Zero-range trimers of two identical ⁵²Cr bosons and one ³⁹K atom

Two identical ⁵²Cr bosons and one ³⁹K atom are at rest in the continuum, with orbital angular momentum L = 0. Units are such that ħ²/2m = 3/4 and 1. The ⁵²Cr–³⁹K and ⁵²Cr–⁵²Cr pairs have zero-range s-wave forces, which act only while the third particle's wave number q is below Λ = 1. The scattering length is a₁ = −20, −200, −1000, ∞, 5000, 200 or 10 for the first, with a₂ = ∞. Enclose the trimers' energies E = −B.

Bounds and ranges are rounded outwards (lower ends down, upper ends up), with λ and each entry of Schur's maximum rounded up. Percentage excesses and successive ratios come from the printed bounds.

Counting levels. Below the dimer threshold, the number of levels under −B equals the number of eigenvalues above 1 of the Skorniakov–Ter-Martirosian kernel K(q, q′) on 0 < q < Λ (Birman–Schwinger). With k = ħ²/2m, a pair ij and its spectator l have kinetic energy κp² + νq², where κ = kᵢ + kⱼ and ν = kₗ + kᵢkⱼ/κ, and d(q) is the pair's inverse scattering amplitude. Passing a particle k from a pair κ to a pair κ′ contributes w/(π sin φ) times the Legendre function Q₀(z) = artanh(1/z), where sin φ = k/√(κκ′) and w counts the exchanges:
⁵²Cr–³⁹K has κ = 7/4 and ν = 33/28, so d₁(q) = √((33/49)q² + (4/7)B) − 1/a₁;
⁵²Cr–⁵²Cr has κ = 3/2 and ν = 11/8, so d₂(q) = √((11/12)q² + (2/3)B) − 1/a₂;
w = 1 and sin φ ≈ 0.5714 give K₁₁ ≈ 0.5570 Q₀[((7/4)q² + (7/4)q′² + B)/(2qq′)]/√(d₁(q) d₁(q′));
w = √2 and sin φ ≈ 0.4629 give K₁₂ ≈ 0.9725 Q₀[((3/2)q² + (7/4)q′² + B)/((3/2)qq′)]/√(d₁(q) d₂(q′)).
K is symmetric, and its other blocks vanish. These decimals are rounded, and everything is calculated from the unrounded κ, ν and sin φ.

Scale invariance. At B = 1/a = 0 and without the cut-off, each block multiplies q^(is − 1/2) by 2w sinh(φs)/[s sin 2φ cosh(πs/2)], with q measured in units of √κ. At s = 0 these form the matrix [1.2971, 1.6587; 1.6587, 0], whose top eigenvalue is at most λ = 2.43. It falls to 1 at s₀ ∈ [1.01064, 1.01065], so when every a is infinite there is an Efimov tower, with energy ratios tending to exp(2π/s₀) ≈ 501.2. Since Q₀ is positive and falls as B grows, Schur's test rules out levels below −B if d(q) ≥ λq√(ν/κ) for all q < Λ. Take a₁ = −20. The worst q is Λ, so B ≤ max of κ(λΛ√(ν/κ) + 1/a)² − νΛ², that is of 5.44 and 6.75.

Sharper tests. A trace of K² or K⁴ below 1 also excludes levels. For two-sided bounds, K is interpolated at n Gauss points on each of about 6 panels (more at shallower depths). Analyticity bounds the error in the Hilbert–Schmidt norm by a δ ∝ 3⁻ⁿ, and no eigenvalue moves by more. For the lowest level:
test | B ≥ | B ≤ | its excess over the best lower bound | time
Schur's test | – | 6.75 | 19397% | <0.01 s
tr K² < 1 | – | 0.0639 | 85% | 0.07 s
tr K⁴ < 1 | – | 0.0376 | 8.6% | 0.08 s
n = 7, δ ≈ 0.064 | 0.011 | 0.055 | 59% | 0.1 s
n = 10, δ ≈ 0.0024 | 0.0340 | 0.0353 | 2.0% | 0.1 s
n = 14, δ ≈ 2.9×10⁻⁵ | 0.034613 | 0.034629 | 0.024% | 0.1 s
n = 19, δ ≈ 1.2×10⁻⁷ | 0.03462081 | 0.03462099 | 0.00052% | 0.2 s
At that level K's largest eigenvalues in size are about 1.000, −0.489, 0.223, −0.107 and 0.049; all but the 1 are slack in the traces. The leading eigenvector is 67% ⁵²Cr–³⁹K and 33% ⁵²Cr–⁵²Cr. As the depth below threshold shrinks, the three highest eigenvalues rise (uncertified; the trace runs over all, unrounded):
depth | first | second | third | tr K²
3 | 0.0964 | 0.00105 | 1.4×10⁻⁵ | 0.01136
0.3 | 0.5304 | 0.0489 | 0.00488 | 0.3489
0.03 | 1.025 | 0.2370 | 0.0539 | 1.375
0.003 | 1.295 | 0.4591 | 0.1555 | 2.407
0.0003 | 1.395 | 0.6046 | 0.2568 | 3.051
3×10⁻⁶ | 1.424 | 0.6845 | 0.3513 | 3.474
3×10⁻⁸ | 1.425 | 0.6887 | 0.3622 | 3.531

The spectrum, with n = 19 (14 for the last column) and up to five levels. Depths are measured from the threshold.
a₁ | threshold B | depths of the levels | any other is shallower than
−20 | 0 | [0.03462, 0.03463] | 1×10⁻⁹
−200 | 0 | [0.05136, 0.05137]; [2.995×10⁻⁵, 2.996×10⁻⁵] | 1×10⁻⁹
−1000 | 0 | [0.05302, 0.05303]; [8.585×10⁻⁵, 8.586×10⁻⁵] | 1×10⁻⁹
∞ | 0 | [0.053446, 0.053447]; [0.00010438, 0.00010439]; [2.0826×10⁻⁷, 2.0828×10⁻⁷] | 1×10⁻⁹
5000 | 7.000×10⁻⁸ | [0.05353, 0.05354]; [0.0001082, 0.0001083]; [3.526×10⁻⁷, 3.527×10⁻⁷] | 1×10⁻⁹
200 | 4.375×10⁻⁵ | [0.05552, 0.05553]; [0.0001829, 0.0001830] | 4×10⁻⁹
10 | 0.01750 | [0.08723, 0.08724] | 2×10⁻⁶
At a = ∞ successive ratios lie in [511.9, 512.1] and [501.1, 501.3], against the limit of about 501.2.